Density-matrix conditions for a C₁₂H₁₀ non-Kekulé diradical with one square and one hexagon in the Hubbard model

The molecule is C₁₂H₁₀, with the SMILES [CH2]C1=CC(c2ccc([CH2])cc2)=C1. Its 12 carbons, numbered in that order, have one π orbital each, and the 13 bonds are 1–2–…–9, 10–11, 2–12, 4–12, 5–11 and 8–10. The Hamiltonian is H = −t Σ hᵢⱼ + U Σ nᵢ↑nᵢ↓, where hᵢⱼ = Σσ (c†ᵢσ cⱼσ + h.c.) hops along a bond. Here t = 1 and U = 1, so energies are in units of t.

We bound E₀, the lowest energy of this finite lattice model with 12 π electrons and any spin, by minimizing ⟨H⟩ under conditions that every two-electron density matrix obeys. The dual solutions are verified in interval arithmetic.

Bounds are rounded outwards (lower ones down, upper ones up, after a tiny safety margin that can shift even round values). Gaps, gains and their percentages come from the printed numbers.

The Hückel levels are ±2.369, ±2.020, ±1.385, ±1, ±0.622 and 0 (twice), so 12 free electrons leave an open shell, with two in the two orbitals at 0. The best determinant found, with Sᶻ = 1, gives E₀ ≤ −12.0337 and a Lanczos vector of spin 1 over 853,776 determinants gives E₀ ≤ −12.2156, a correlation energy of 0.1819.

Averaged over spin rotations and the four permutations of the atoms that preserve H, the one- and two-electron density matrices have 2415 distinct entries, which fix ⟨H⟩ and are tied by ⟨Σnᵢ⟩ = 12 and ⟨c†c(Σnᵢ − 12)⟩ = 0. Condition D asks for ⟨A†A⟩ ≥ 0 for every combination A of products cc, which gives blocks of 78 singlet and 66 triplet pairs. Alone, it lets all 66 electron pairs take the ground state of two electrons with the one-body terms divided by 11. That energy is at least −0.4060 for a singlet and −0.3991 for a triplet, so E₀ ≥ 66×(−0.4060) = −26.7960. This puts 10.11 electrons in one orbital.

Q does the same for c†c†, and G for c†c less a constant, with 144 charge and 144 spin operators. T1 and T2 ask for ⟨A†A + AA†⟩ ≥ 0 with A made of ccc or of c†cc, in which three-electron terms cancel. Here their terms lie on at most two atoms or on one of the 18 connected triples. Symmetry splits the blocks further.

conditions | largest block | seconds | E₀ ≥ | gap/correlation energy
DQ | 49 | 5.1 | −12.966 | 413%
DG | 86 | 15 | −12.3109 | 52%
DQG | 86 | 19 | −12.2919 | 42%
DQG + T1 | 95 | 22 | −12.2795 | 35%
DQG + T2 terms within a bond | 86 | 19 | −12.2919 | 42%
DQG + T2 terms on any two atoms | 240 | 29 | −12.2791 | 35%
DQG + T1 + T2 | 294 | 46 | −12.2577 | 23%

The optima found violate the missing conditions by these lowest eigenvalues, for A with a unit vector of coefficients over distinct products of spin orbitals.

optimum | Q (singlet, triplet) | G (charge, spin) | T1 (spin ½, 3/2) | T2 (spin ½, 3/2)
D | −4.8, −4.8 | −19, −51 | −3.7, −2.5 | −22, −20
DQ | imposed | −0.26, −0.20 | −0.045, −0.013 | −0.24, −0.17
DG | −0.047, −0.0039 | imposed | −0.029, −0.0046 | −0.041, −0.0047
DQG | imposed | imposed | −0.0040, −0.0030 | −0.0059, −0.0045
DQG + T1 | imposed | imposed | imposed | −0.0065, −0.0029

A most violated T2 operator at the DQG optimum has 22%, 71% and 7% of its weight on one, two and three atoms. Of the 0.0342 that T1 and T2 gain together, T1 alone brings 36% and T2 within bonds 0%. Taking one block out of DQG lowers its unrounded bound by 0.171 for G's spin block, 0.033 for G's charge block, 0.014 for D's singlets, 0.014 for Q's singlets, 0.002 for D's triplets and 0.002 for Q's triplets. Some of the uncertified optimal moments compare with the symmetry-averaged trial state's as follows.

moment | DQ | DQG | all five | trial state
⟨n₁↑n₁↓⟩ | 0.112 | 0.181 | 0.184 | 0.189
⟨n₂↑n₂↓⟩ | 0.123 | 0.206 | 0.212 | 0.215
⟨n₃↑n₃↓⟩ | 0.081 | 0.138 | 0.145 | 0.152
⟨n₄↑n₄↓⟩ | 0.131 | 0.204 | 0.211 | 0.219
⟨n₅↑n₅↓⟩ | 0.117 | 0.205 | 0.213 | 0.220
⟨h₁₂⟩ | 1.593 | 1.583 | 1.589 | 1.603
⟨h₂₃⟩ | 0.742 | 0.777 | 0.776 | 0.770
⟨h₃₄⟩ | 1.055 | 1.048 | 1.054 | 1.064
⟨h₄₅⟩ | 0.847 | 0.898 | 0.900 | 0.883
⟨h₅₆⟩ | 1.089 | 1.111 | 1.115 | 1.121
⟨S₁·S₂⟩ | −0.605 | −0.318 | −0.315 | −0.315
⟨S₂·S₃⟩ | −0.165 | −0.088 | −0.079 | −0.075
⟨S₃·S₄⟩ | −0.325 | −0.151 | −0.149 | −0.148
⟨S₄·S₅⟩ | −0.187 | −0.107 | −0.100 | −0.090
natural occupation 5 | 1.966 | 1.954 | 1.956 | 1.962
natural occupation 6 | 1.000 | 1.000 | 1.000 | 1.000
natural occupation 7 | 1.000 | 1.000 | 1.000 | 1.000
natural occupation 8 | 0.034 | 0.046 | 0.045 | 0.037

As U varies, the first three rungs give these lower bounds.

U | best determinant | trial spin | E₀ ≤ | DQ | DG | DQG | last gap/correlation energy
−4 | −29.582 | 0 | −30.974 | −264.001 | −31.684 | −31.555 | 42%
1 | −12.0337 | 1 | −12.2156 | −12.966 | −12.3109 | −12.2919 | 42%
2 | −9.429 | 1 | −10.064 | −11.857 | −10.363 | −10.313 | 39%
4 | −5.885 | 1 | −6.974 | −10.365 | −7.648 | −7.560 | 54%
8 | −3.166 | 1 | −4.026 | −8.554 | −4.846 | −4.772 | 87%
16 | −1.614 | 1 | −2.115 | −6.571 | −2.739 | −2.706 | 118%